Zero-point energy of ⁸⁰Se¹⁶O from local energies

The ³Σ⁻ state of ⁸⁰Se¹⁶O, not rotating and with electron spin ignored, is modelled in cm⁻¹ on the whole line by

H = −4.566 d²/dx² + V, V = 47580y² + 700y³ + 4300y⁴, y = 1 − e⁻ˣ < 1.

Here x = 1.9(r − 1.648) for a bond length r in Å, and the reduced mass 13.327 u gives the kinetic coefficient K = 4.566. V was fitted to B3LYP/def2-TZVPP energies from 1.47 to 1.94 Å (rms error 4 cm⁻¹ about its unrounded minimum) and made to keep a single well outside that range; the rounded numbers define H.

Enclose the lowest eigenvalue E₀, and test the spectroscopic formulas for ⁸⁰Se¹⁶O against it. All claims are about this model, not about experiment.

Bounds, including any figure marked "at least", are rounded outwards (lower ones down, upper ones up). Slacks and percentages come from the printed numbers.

Expanding, V = 47580(x² − 0.9853x³ + 0.6516x⁴ + …). Perturbation theory then gives levels Y₀₀ + ωₑ(v + ½) − ωₑxₑ(v + ½)², with ωₑ = 2√(4.566·47580) = 932.20230, ωₑxₑ = 3.84812 and Dunham's constant Y₀₀ = 0.14613.

A Morse curve D(y − η)² has levels (2v + 1)√(KD)(1 − η) − K(v + ½)². With D = 47597 and η = −4×10⁻⁵, V minus that curve is about −7.616×10⁻⁵ − 3.808y − 17y² + 700y³ + 4300y⁴, which is at least −0.13 (lowest at y = 0.043). So

E₀ ≥ √(4.566·47597)·1.00004 − 4.566/4 − 0.13 ≥ 464.93.

For A = d/dx + W(y), H = K A†A + U with U = V − KW² + K(1 − y)dW/dy, so E₀ ≥ min U. A linear W repeats the Morse comparison. A term wy² in W would cancel the 700y³ at w ≈ 0.751, and keeps U bounded below for |w| < √(4300/4.566) = 30.7. Take

W = −0.49266 + 102.12y + 0.75y²,
U ≈ 465.172 + 0.004011y − 39.98y² + 0.5801y³ + 4297y⁴.

U has minima 465.078 at y = −0.068 and 465.079 at y = 0.068, so E₀ ≥ 465.07. That removes 40% of the Morse bound's slack. It is still 0.21 under the best upper bound below, 465.2838447. In an uncertified grid solution the discarded K⟨A†A⟩ accounts for 0.00026 cm⁻¹, and the rest is the mean of U above the bound.

From above, take φ = exp(−101.71x − 102.2e⁻ˣ). Integrating by parts, 204.4⟨yⁿ⁺¹⟩ = (0.98 − n)⟨yⁿ⟩ + n⟨yⁿ⁻¹⟩, so ⟨y⟩ = 0.004795, ⟨y²⟩ = 0.00489189877, ⟨y³⟩ = 2.2501×10⁻⁵ and ⟨y⁴⟩ = 7.15765×10⁻⁵. The kinetic energy is 4.566·101.71/2, and

E₀ ≤ ⟨H⟩ ≈ 232.203930 + 232.756544 + 0.015751 + 0.307779, at most 465.28401.

The local energy Hφ/φ ≈ 465.549 − 9.333y − 111.1y² + 700y³ + 4300y⁴ has variance σ² = 0.45595. Also V ≥ 47700(y + 0.0001)² − 2, which puts E₁ above 1387. Temple's inequality, E₀ ≥ ⟨H⟩ − σ²/(E₁ − ⟨H⟩), then lowers ⟨H⟩ by 0.45595/(1387 − 465.28401) ≈ 0.000495, to E₀ ≥ 465.28350.

Now multiply φ by a polynomial F(y). Any positive ψ gives Barta's bound E₀ ≥ min Hψ/ψ, which is the factorization with W = −ψ′/ψ; a linear program chooses F for it. Temple's bound uses the F of lowest energy (Ritz's). Each slack is the distance below 465.2838447, relative to the anharmonic shift |E₀ − ωₑ/2| = 0.817.

degree ≤ | Barta | slack | Temple | slack | Ritz (upper) | time
0 | 464.05 | 151% | 465.28350 | 0.042% | 465.28401 | 200 ms
2 | 464.97 | 38% | 465.28350 | 0.042% | 465.28401 | 400 ms
4 | 465.04 | 30% | 465.2838380 | 0.00082% | 465.2838463 | 500 ms
6 | 465.2748 | 1.1% | 465.2838446 | 1.2×10⁻⁵% | 465.2838447 | 800 ms
8 | 465.28358 | 0.032% | 465.2838446 | 1.2×10⁻⁵% | 465.2838447 | 1.4 s

Barta's certificate for degree ≤ 6 is F = 1 + 0.003125y + 0.02999y² − 0.2164y³ − 1.323y⁴ − 0.86y⁵ + 1.37y⁶. Its local energy dips to 465.27513 at y = −0.140, 465.27488 at y = −0.013 and 465.27489 at y = 0.104, while φ has an rms width of 0.070 in y. Sturm's theorem shows that neither F nor (H − 465.2748)(Fφ)/φ has a root with y ≤ 1.

Barta's bound passes Temple's for φ alone at degree 8. For ⁸⁰Se¹⁶O the best enclosure is 465.2838446 ≤ E₀ ≤ 465.2838447 cm⁻¹. Hence ωₑ/2 = 466.101 is too high by at least 0.81, ωₑ/2 − ωₑxₑ/4 = 465.139 is too low by at least 0.14 and ωₑ/2 − ωₑxₑ/4 + Y₀₀ = 465.28525 is too high by at least 0.0014.

Gaps and ratios use the printed bounds unless stated. Intermediate decimals and uncertified values are each rounded from full precision. The final lower bound is the table's at degree 6, and the worked certificates are lower rungs.